Inner projections for two electrons on a 3-sphere, with screened Coulomb repulsion

Two electrons on the surface of a 3-sphere in ℝ⁴ have H = −½(∇₁² + ∇₂²) + V, with V = 20/(r + r³) along the chord r, for unit radius. E is the lowest level of symmetry ³Pᵉ, whose states are functions of r times x₁y₂ − x₂y₁.

Bounds are rounded outwards (lower ones down, upper ones up). Gaps come from the printed numbers.

Write the state as f(r) times the free state with orbital momenta 1 and 1. On f, H = 3 + K + V, and means ⟨…⟩ have the weight r⁴(4 − r²)^(3/2) on [0, 2]. Here Krᵏ = ¼k(k + 8) rᵏ − k(k + 3) rᵏ⁻², so Kr = −4/r + (9/4)r and Kr² = −10 + 5r². Its levels are 0, 5, 12, … ⟨Krᵏ⟩ = 0 and ⟨r⟩ = μ = (4096/945)/π ≈ 1.379680 give ⟨r⁻¹⟩ = (9/16)μ, ⟨r²⟩ = 2, ⟨r³⟩ = (24/11)μ, ⟨r⁴⟩ = 14/3, ⟨r⁵⟩ = (768/143)μ, ⟨r⁶⟩ = 12 and ⟨r⁷⟩ = (2048/143)μ.

Schwarz's inequality gives V ≥ |g⟩⟨g|/⟨g²/V⟩ for any g. Choosing g = (K − ε)f makes this weaker repulsion solvable: it lifts as many of K's levels above ε as the quadratic form G = ⟨fg⟩ + ⟨g²/V⟩ has negative directions. Try f = 1 + 5r, with Kf = −20/r + (45/4)r and 1/V = (r + r³)/20:
⟨f²⟩ = ⟨1 + 10r + 25r²⟩ = 1 + 10μ + 50 = 51 + 10μ
⟨f Kf⟩ = ⟨−20/r − 100 + (45/4)r + (225/4)r²⟩ = −(45/4)μ − 100 + (45/4)μ + 225/2 = 25/2
⟨(r + r³)f²⟩ = ⟨r + 10r² + 26r³ + 10r⁴ + 25r⁵⟩ = μ + 20 + (624/11)μ + 140/3 + (19200/143)μ = 200/3 + (27455/143)μ
⟨(r + r³)f Kf⟩ = ⟨−20 − 100r − (35/4)r² − (175/4)r³ + (45/4)r⁴ + (225/4)r⁵⟩ = 15 + (15250/143)μ
⟨(r + r³)(Kf)²⟩ = ⟨400/r − 50r − (5175/16)r³ + (2025/16)r⁵⟩ = 225μ − 50μ − (15525/22)μ + (97200/143)μ = (3875/26)μ.
So G ≈ 22.781 − 81.010ε + 16.578ε², negative from 0.300 to 4.587. Hence E − 3 ≥ 4.587.

At ε = 4.629, one level must be lifted:
f = 1 − 2.1r + 6r²
g = 8.4/r − 64.629 + 4.9959r + 2.226r²
⟨fg⟩ ≈ ⟨8.4/r − 82.269 + 191.1168r − 396.0394r² + 25.3008r³ + 13.356r⁴⟩ ≈ −465.660
⟨g²/V⟩ ≈ ⟨3.528/r − 54.28836 + 216.5699r − 84.70652r² + 199.9035r³ − 29.30607r⁴ − 12.89071r⁵ + 1.112087r⁶ + 0.2477538r⁷⟩ ≈ 465.547.
G ≈ −0.113 < 0, so E − 3 ≥ 4.629. Bazley's projection on 1, 2, 4, 8 and 16 of K's eigenfunctions gives 4.555, 4.6287, 4.629959, 4.6300079 and 4.63000882.

Building f from the first n of 1, r, r², …, with Rayleigh–Ritz in the same, encloses E − 3. Gaps are relative to V's shift of this level, about 4.63.
n | lower | upper | gap | time
2 | 4.58 | 4.71 | 2.8% | 50 ms
3 | 4.62994 | 4.63007 | 0.0028% | 10 ms
4 | 4.629959 | 4.630033 | 0.0016% | 10 ms
6 | 4.630008935 | 4.630008988 | 1.1×10⁻⁶% | 20 ms
So 7.630008935 ≤ E ≤ 7.630008988.